A parabolic quantum dot with Dresselhaus coupling in a magnetic field

An electron in the continuum plane has H = ½π² + 2r² + (1/3)(σ_xπ_x − σ_yπ_y) − 0.1σ_z, with π = p + 1.5(−y, x) for a field B = 3, Pauli matrices σ and ħ = m = e = 1. Enclose E, the lowest level with J = L_z − σ_z/2 = −3/2.

Bounds, including intermediate ones, are rounded outwards (lower ones down, upper ones up). Relative gaps and percentages come from the printed numbers.

The Fock–Darwin frequencies are Ω = √(4 + 2.25) = 2.5 and Ω ± B/2 = 4 and 1. With n₊ and n₋ circular quanta, L_z = n₊ − n₋ and the energy is 2.5 + 4n₊ + n₋ − 0.1σ_z. The coupling raises n₊ while turning ↓ to ↑, with the squared element (1/3·4)²(n₊ + 1)/2.5 = (32/45)(n₊ + 1), and raises n₋ while turning ↑ to ↓, with (2/45)(n₋ + 1). The sector is a chain with energies aᵢ and bonds bᵢ from i to i + 1:
i | n₊, n₋, spin | aᵢ | bᵢ²
0 | 0, 1, ↑ | 3.4 | 4/45
1 | 0, 2, ↓ | 4.6 | 32/45
2 | 1, 2, ↑ | 8.4 | 2/15
3 | 1, 3, ↓ | 9.6 | 64/45
4 | 2, 3, ↑ | 13.4 | 8/45
5 | 2, 4, ↓ | 14.6 | 32/15
6 | 3, 4, ↑ | 18.4 | 2/9

Read as a gauge field, the coupling costs 1/9, and the diamagnetic inequality gives H ≥ 2 − 1/9 − 0.1 = 161/90. Completing a square on each mode instead leaves 2.5 + 0.1 − 8/45 for ↓ and 2.5 − 0.1 − 2/45 for ↑, so H ≥ 106/45.

Cutting the chain gives upper bounds. For lower bounds, Cauchy–Schwarz trades each bond b of the tail for shifts −w and −b²/w of its two sites. If the tail then stays above ε, there are at most as many levels below ε as negative pivots dᵢ = aᵢ − ε − bᵢ²/dᵢ₊₁.

Keep 3 sites, with w alternating between 0.022 and 0.15 from b₂ on. Site 3 becomes 9.6 − 0.15 − (2/15)/0.022 ≥ 3.389393, and site 4 becomes 13.4 − 0.022 − (64/45)/0.15 ≥ 3.896518. Every two sites these rise by 3.0 and 0.26. At ε = 3.321855:
  d₂ = 5.078145 − 0.022 ≈ 5.05615
  d₁ = 1.278145 − (32/45)/5.05615 ≈ 1.137502
  d₀ = 0.078145 − (4/45)/1.137502 ≈ 0.0000011
With no negative pivots, E ≥ 3.321855. The plain cut at ε = 3.321896 has
  d₂ = 5.078104
  d₁ = 1.278104 − (32/45)/5.078104 ≈ 1.1380692
  d₀ = 0.078104 − (4/45)/1.1380692 ≈ −0.00000099
With one negative pivot, E ≤ 3.321896.

Keep 5 sites, with w alternating between 0.016 and 0.15 from b₄ on. Site 5 becomes 14.6 − 0.15 − (8/45)/0.016 ≥ 3.3388888888, and site 6 becomes 18.4 − 0.016 − (32/15)/0.15 ≥ 4.1617777777. Every two sites these rise by 2.2 and 0.26. At ε = 3.3218564805:
  d₄ = 10.0781435195 − 0.016 ≈ 10.0621435
  d₃ = 6.2781435195 − (64/45)/10.0621435 ≈ 6.136799658
  d₂ = 5.0781435195 − (2/15)/6.136799658 ≈ 5.05641666825
  d₁ = 1.2781435195 − (32/45)/5.05641666825 ≈ 1.137508133264
  d₀ = 0.0781435195 − (4/45)/1.137508133264 ≈ 0.000000000092
With no negative pivots, E ≥ 3.3218564805. The plain cut at ε = 3.3218564821 has
  d₄ = 10.0781435179
  d₃ = 6.2781435179 − (64/45)/10.07814 ≈ 6.137024
  d₂ = 5.0781435179 − (2/15)/6.137024 ≈ 5.05641746
  d₁ = 1.2781435179 − (32/45)/5.05641746 ≈ 1.1375081537
  d₀ = 0.0781435179 − (4/45)/1.1375081537 ≈ −0.00000000010
With one negative pivot, E ≤ 3.3218564821.

In exact arithmetic, with gaps relative to the oscillator energy 2.5:
sites | first w | lower | upper | relative gap | seconds
1 | 0.079 | 3.320 | 3.401 | 0.032 | 0.03
2 | 0.15 | 3.3212 | 3.3301 | 0.0036 | 0.04
3 | 0.022 | 3.321855 | 3.321896 | 1.6e-5 | 0.04
4 | 0.15 | 3.32185642 | 3.32185736 | 3.8e-7 | 0.04
5 | 0.016 | 3.3218564805 | 3.3218564821 | 6.4e-10 | 0.04

The eigenstate's weights on sites 0 to 4 are about 0.93404, 0.06417, 0.00178, 6.3e-6 and 8.9e-8 (uncertified). They give ⟨σ_z⟩ ≈ 0.872. Second-order perturbation theory from site 0 gives 3.4 − (4/45)/1.2 ≈ 3.32593, which is above the best upper bound by 0.16% of 2.5.

The lowest level at six values of J:
J | without the coupling | lower | upper
3/2 | 6.6 | 6.25607 | 6.25608
1/2 | 2.6 | 2.42089 | 2.42090
−1/2 | 2.4 | 2.35955 | 2.35956
−3/2 | 3.4 | 3.32185 | 3.32186
−5/2 | 4.4 | 4.28640 | 4.28641
−7/2 | 5.4 | 5.25283 | 5.25284
Of these, J = −1/2 is the lowest. Any other J has n₊ ≥ 2 or n₋ ≥ 4, so its quanta carry at least 4. Completing squares with a share 0.2 of that energy absorbs the coupling, and leaves at least 2.5 + 0.8·4 + min(0.1 − (8/45)/0.2, −0.1 − (2/45)/0.2) ≥ 4.911, so J = −1/2 is the ground state.